Classical spins with Kitaev, compass and single-ion terms on the fcc lattice, with J₁, K₁, K₂ and A

The infinite fcc lattice consists of the integer points (x, y, z) with x + y + z even, with metric R² = x² + y² + z². Each site has a classical unit vector S in three dimensions, and each pair of class 1 has the energy J₁ S·S′ + K₁ S_γS′_γ and each pair of class 2 has the energy K₂(n·S)(n·S′). For the separation (x, y, z) from S to S′, n is the shortest integer vector along it, and γ is the axis on which n vanishes. Each site adds A S_z².

class | R² | example | pairs per site
1 | 2 | (0,0,0) to (1,1,0) | 6
2 | 4 | (0,0,0) to (2,0,0) | 3

Bound the ground-state energy per site, E₀, for (J₁, K₁, K₂, A) = (5, 2, 3, −2), (−1, 4, −2, −2), (−3, 6, −3, −1) and (5, −4, 3, 3).

Lower bounds given as decimals are rounded down. Gaps come from the printed bounds.

The Luttinger–Tisza method relaxes |S| = 1 on every site to ⟨|S|²⟩ = 1 on average. The energy is then a quadratic form in Fourier modes, so E₀ ≥ min λ(k), where λ is the lowest eigenvalue of Λ = ½ Σ M e^(ik·r), summed over the separations r, with M the matrix of a bond S·MS′ (and twice the single-ion matrix at r = 0). Here k·r = ux + vy + wz. The nonzero upper entries are
Λ(x,x) = 2J₁(cos u cos v + cos u cos w + cos v cos w) + 2K₁ cos v cos w + K₂ cos 2u
Λ(y,y) = 2J₁(cos u cos v + cos u cos w + cos v cos w) + 2K₁ cos u cos w + K₂ cos 2v
Λ(z,z) = 2J₁(cos u cos v + cos u cos w + cos v cos w) + 2K₁ cos u cos v + K₂ cos 2w + A

Symmetric points of the zone, with some exact eigenvalues, are:
k₁ = (0°, 0°, 0°): 6J₁ + 2K₁ + K₂ (×2), 6J₁ + 2K₁ + K₂ + A
k₂ = (180°, 0°, 0°): K₂ − 2J₁ − 2K₁, K₂ + A − 2J₁ − 2K₁, 2K₁ + K₂ − 2J₁
k₃ = (0°, 0°, 180°): K₂ − 2J₁ − 2K₁ (×2), 2K₁ + K₂ + A − 2J₁
k₄ = (180°, 0°, 90°): A − 2J₁ − 2K₁ − K₂, K₂ − 2J₁ (×2)
k₅ = (90°, 90°, 90°): −K₂ (×2), A − K₂

For (5, 2, 3, −2), the largest singular value of M is 7 in class 1 and 3 in class 2, and the single-ion term is at least −2, so term by term E₀ ≥ −6·7 − 3·3 − 2 = −53.
In floating point, λ = 35, −13, −11, −19, −5 at the symmetric points. The least found is −19, at k₄. A grid of N steps along each reciprocal period misses at most B(2π/N)²/8, where B sums bounds on Λ's second derivatives in those phases. With B = 60, the grids N = 8, 64, 8192 (refined only where needed, in interval arithmetic) each have the least λ = −19, and so prove E₀ ≥ −23.7, −19.073, −19.0001, in 0.2 s.
Collinear spins with periods (2,0,0), (0,2,0), (1,1,2), pointing along [0,0,−1] at (0,0,0), (1,0,1); [0,0,1] at (1,1,0), (0,1,1), have energies per site, coupling by coupling, of (−10, −4, −3, −2) and E = −19. So −19.0001 ≤ E₀ ≤ −19. Relative to the size of the upper bound, the gaps were 179% (terms) and 0.00053% (Luttinger–Tisza, all from the grid and rounding).

For (−1, 4, −2, −2), the largest singular value of M is 3 in class 1 and 2 in class 2, and the single-ion term is at least −2, so term by term E₀ ≥ −6·3 − 3·2 − 2 = −26.
Here λ = −2, −10, −8, −6, 0 at the symmetric points. The least found is −10, at k₂. With B = 21, the grids N = 8, 64, 8192 each have the least λ = −10, and so prove E₀ ≥ −11.7, −10.026, −10.0001, in 0.2 s.
Collinear spins with periods (1,0,1), (1,0,−1), (0,2,0), pointing along [0,0,−1] at (0,0,0); [0,0,1] at (1,1,0), have energies (2, −8, −2, −2) and E = −10. So −10.0001 ≤ E₀ ≤ −10. The gaps were 160% (terms) and 0.0010% (Luttinger–Tisza, all from the grid and rounding).

For (−3, 6, −3, −1), the largest singular value of M is 3 in class 1 and 3 in class 2, and the single-ion term is at least −1, so term by term E₀ ≥ −6·3 − 3·3 − 1 = −28.
Here λ = −10, −10, −9, −4, 2 at the symmetric points. The least found is −10, at k₁ and k₂. With B = 36, the grids N = 8, 64, 1024 each have the least λ = −10, and so prove E₀ ≥ −12.8, −10.044, −10.0002, in 8 s.
Parallel spins along (0,0,1) have energies (−18, 12, −3, −1) and E = −10. So −10.0002 ≤ E₀ ≤ −10. The gaps were 180% (terms) and 0.0020% (Luttinger–Tisza, all from the grid and rounding).

For (5, −4, 3, 3), the largest singular value of M is 5 in class 1 and 3 in class 2, and the single-ion term is at least 0, so term by term E₀ ≥ −6·5 − 3·3 = −39.
Here λ = 25, −15, −12, −7, −3 at the symmetric points. The least found is −15, at k₂. With B = 42, the grids N = 8, 64, 8192 each have the least λ = −15, and so prove E₀ ≥ −18.3, −15.051, −15.0001, in 0.2 s.
Collinear spins with periods (1,0,1), (1,0,−1), (0,2,0), pointing along [0,−1,0] at (0,0,0); [0,1,0] at (1,1,0), have energies (−10, −8, 3, 0) and E = −15. So −15.0001 ≤ E₀ ≤ −15. The gaps were 160% (terms) and 0.00067% (Luttinger–Tisza, all from the grid and rounding).